Four bosons in a quartic double well, in one dimension

Four bosons (ħ = m = 1) move in the continuum on the whole line, in the potential v(x) = 0.1x⁴ − 0.8x². They have the Rydberg-dressed repulsion w(r) = 1/[1 + r⁶]. E is the lowest level, and E′ the second level.

Bounds, including those on v and orbital energies, are rounded outwards (lower ones down, upper ones up). Gaps come from the printed numbers.

Cutting the line at ±5 with Neumann conditions can only lower E, and v ≥ 42.500 outside. With one, two, three or four particles out there, their repulsion dropped and the rest bounded as below, the energy is at least −1.731 + 42.500 = 40.769, −1.564 + 2 × 42.500 = 83.436, −0.817 + 3 × 42.500 = 126.683 or 4 × 42.500 = 170.000. So a lower bound for |x| < 5 holds on the whole line, up to 40.769.

Inside the cuts, orbitals 1 to 5 have energies of at least −0.817, −0.749, 0.307, 0.950, 1.931. Dropping w gives E ≥ −4 × 0.817 = −3.268.

A preliminary trial state gives E ≤ −1.7. Bazley's inequality w ≥ P[P(w + c)⁻¹P]⁻¹P − c holds for any projection P and shift c > 0. If P keeps the orbital products with energy under the cutoff −1.7 + 6c, all others stay at or above −1.7, and a finite matrix gives the bound. Projected singly, the pairs in the orbitals (1,1,1,1), even or odd under exchange, would trade means for harmonic means:
pair | number | ⟨w⟩ | 1/⟨1/(w + 0.02)⟩ − 0.02
(1,1) even | 6 | 0.368 | 0.022
First order is about −3.268 + 6 × 0.368 ≈ −1.060. The cutoff −1.58 keeps nine states and gives −2.518. The best trial state's main configurations in the first eight orbitals have these uncertified weights.
orbitals | energy | in that matrix's lowest state | in the best trial state
(1,1,1,1) | −4 × 0.817 = −3.268 | 0.7396 | 0.6030
(1,1,2,2) | −2 × 0.817 − 2 × 0.749 = −3.132 | 0.1698 | 0.2197
(2,2,2,2) | −4 × 0.749 = −2.996 | 0.0709 | 0.1416
(1,1,3,3) | −2 × 0.817 + 2 × 0.307 = −1.020 | left out | 0.0097
(1,1,1,5) | −3 × 0.817 + 1.931 = −0.520 | left out | 0.0066
(1,2,3,4) | −0.817 − 0.749 + 0.307 + 0.950 = −0.309 | left out | 0.0055
(1,2,2,3) | −0.817 − 2 × 0.749 + 0.307 = −2.008 | 0.0049 | 0.0044
all others | – | 0.0148 | 0.0095

Rayleigh–Ritz with walls at ±5 gives upper bounds, and gaps are relative to w's effect, 1.56.
c | cutoff | Neumann states | lower | upper | gap | time
0.02 | −1.58 | 9 | −2.52 | −1.62 | 58% | 40 ms
0.3 | 0.1 | 23 | −1.87 | −1.68 | 12% | 40 ms
0.7 | 2.5 | 63 | −1.730 | −1.706 | 1.5% | 50 ms
1.5 | 7.3 | 197 | −1.7148 | −1.7083 | 0.42% | 80 ms
3 | 16.3 | 728 | −1.7109 | −1.7087 | 0.14% | 0.32 s
At the fixed cutoff 7.3, c = 0.075 gives −1.7324, c = 0.75 gives −1.7184, c = 1.5 gives −1.7148 and c = 1.65 gives only the omitted states' 7.3 − 6 × 1.65 = −2.6. Altogether −1.7109 ≤ E ≤ −1.7087.

The same method encloses the other states.
state | bound without w (inside the cuts) | main orbitals and weight | lower | upper | minus E
second level | −3.200 | (1,1,1,2), 44% | −1.1080 | −1.1055 | [0.6007, 0.6054]
third level | −3.132 | (2,2,2,2), 64% | −0.9890 | −0.9862 | [0.7197, 0.7247]

Other repulsions give:
w | E | E′ − E
0.1/[1 + r⁶] | [−3.07476, −3.07471] | [0.14883, 0.14893]
0.25/[1 + r⁶] | [−2.82262, −2.82244] | [0.23861, 0.23904]
0.5/[1 + r⁶] | [−2.43390, −2.43329] | [0.38070, 0.38219]
1.5/[1 + r⁶] | [−1.046, −1.035] | [0.710, 0.733]